One biased qubit and two modes with longitudinal and transverse coupling

With Pauli matrices X, Y, Z and untruncated oscillators a and b, in units of a's quantum,
H = 0.5(X + Z) + a†a + 1.5b†b + Z(a + a†) + 0.5X(b + b†).
Bound the ground energy E from below, by sums of squares and by constraints on the ground state's moments.

Bounds are rounded outwards (lower ones down, upper ones up). Gaps and percentages come from the printed numbers, unless stated otherwise.

H is real. A Ritz state with up to 12 quanta gives E ≤ −1.61321960, which is S ≈ 0.906 below the uncoupled level at −0.707. Dropping the squares A†A with A = Z + a and 1.5A†A with A = (1/3)X + b leaves −7/6 + 0.5(X + Z), so E ≥ −1.8738, a gap of 0.29 S.

Any other squares A†A may be dropped too, if what remains acts on the qubit alone. Letting A combine a, a†, b, b† and qubit operators of the same symmetry gives −1.6889, closing 71% of that gap. Further terms in A, the best pair first, with the runners-up in brackets:
Xa and Xa†: −1.6371, 91% closed (in their place, the pair with iYa would reach about −1.6388 and that with iYb −1.6388).
iYa and iYa†: −1.6152, 99% closed (in their place, the pair with iYb would reach about −1.6287 and that with Zb −1.6300).

Pruned and rounded, such a certificate is H = R + Σ Qᵢⱼvᵢ†vⱼ, with Q positive semidefinite and given by its lower triangle:
v = (1, X, b, b†, Xa, Xa†, iYa, iYa†),
Q = [0.074; 0.25, 1.02; −0.048, 0.325, 1.467; 0.048, 0.175, 0, 0.033; −0.129, −0.5, −0.089, −0.089, 0.25; 0.129, 0.5, 0.089, 0.089, −0.249, 0.25; −0.129, −0.5, −0.089, −0.089, 0.249, −0.249, 0.25; −0.129, −0.5, −0.089, −0.089, 0.249, −0.249, 0.249, 0.25].
Expanding reproduces H's terms with oscillators, for example:
Za: 0.5 + 0.5 = 1
Xb: 0.325 + 0.175 = 0.5
a†a: 0.25 + 0.25 + 0.25 + 0.25 = 1
b†b: 1.467 + 0.033 = 1.5
a: −0.5 + 0.5 = 0
b: −0.048 + 0.048 = 0
Xa: −0.129 + 0.129 = 0
iYa: −0.129 + 0.129 = 0
a²: −0.249 + 0.249 = 0
Za²: −0.249 + 0.249 = 0
What remains is R = −1.627 + 0.002Z, whose lowest eigenvalue gives E ≥ −1.629. This short version closes 94% of the first gap.

Allowing every A that is linear in the oscillators is the same as minimizing ⟨H⟩ over moments of degree 2 with all ⟨A†A⟩ ≥ 0, and gives −1.61420. An eigenstate also has ⟨[H, O]⟩ = 0, which that optimum violates. Of the most violated cases, these four gain most, with shares from unrounded bounds:
[H, Xa] = iY − Xa + iYa + 2i(Ya² + Ya†a) has the mean 0.034. Imposed alone, it closes 13% of what is left.
[H, iYa] = X + Xa − Za − iYa + 2(Xa² + Xa†a) − Zab − Zb†a has the mean −0.035. Imposed alone, it closes 3.5% of what is left.
[H, Zb] = −0.5iY − iYb − 1.5Zb − i(Yb² + Yb†b) has the mean −0.0056. Imposed alone, it closes 1.5% of what is left.
[H, Xb] = −0.5 − 1.5Xb + iYb + 2i(Yab + Ya†b) has the mean 0.0096. Imposed alone, it closes 1.4% of what is left.
A ground state has ⟨O†[H, O]⟩ ≥ 0 as well, since O cannot lower its energy. The cases that limit the fourth moments are
O = a²: ⟨2Za†²a + 2a†²a²⟩ ≤ 0.
O = ab: ⟨0.5Xa†b†a + Za†b†b + 2.5a†b†ab⟩ ≤ 0.
O = b²: ⟨Xb†²b + 3b†²b²⟩ ≤ 0.

In the table O runs over the products whose commutator fits the degree, and ⟨Oᵢ†[H, Oⱼ]⟩ is a positive matrix.
constraints | moments | lower bound | gap/S | time
degree 2: squares | 32 | −1.61420 | 0.0011 | 10 ms
and [H, O] | 32 | −1.61378 | 6.2e-4 | 10 ms
and O†[H, O] | 32 | −1.61378 | 6.2e-4 | 20 ms
degree 4: squares alone | 145 | −1.61420 | 0.0011 | 60 ms
and O†[H, O] for O = a², ab, b² | 145 | −1.61335 | 1.4e-4 | 50 ms
and [H, O] | 145 | −1.613267 | 5.2e-5 | 60 ms
and O†[H, O] | 145 | −1.61321967 | 7.7e-8 | 0.1 s
Squares of degree 4 alone gain nothing, as their quartic terms cannot cancel. The solver's residuals are bounded with the ground state's ‖aᵏψ‖ ≤ 1 and ‖bᵏψ‖ ≤ (1/3)ᵏ, which follow from taking those powers for O. Maximizing ⟨H⟩ under the last row's constraints gives E ≤ −1.6132160 with no trial state.

With ⟨H⟩ held below the Ritz bound, the sixth row encloses these moments of the equal mixture of ground states:
moment | first row's optimum (uncertified) | proved
⟨X⟩ | −0.277 | [−0.2757, −0.2753]
⟨Z⟩ | −0.927 | [−0.9317, −0.9312]
⟨Za⟩ | −0.904 | [−0.9043, −0.9039]
⟨Xb⟩ | −0.110 | [−0.1087, −0.1085]
⟨a²⟩ | 0.904 | [0.9039, 0.9043]
⟨a†a⟩ | 0.878 | [0.8805, 0.8811]
⟨b†b⟩ | 0.018 | [0.0174, 0.0176]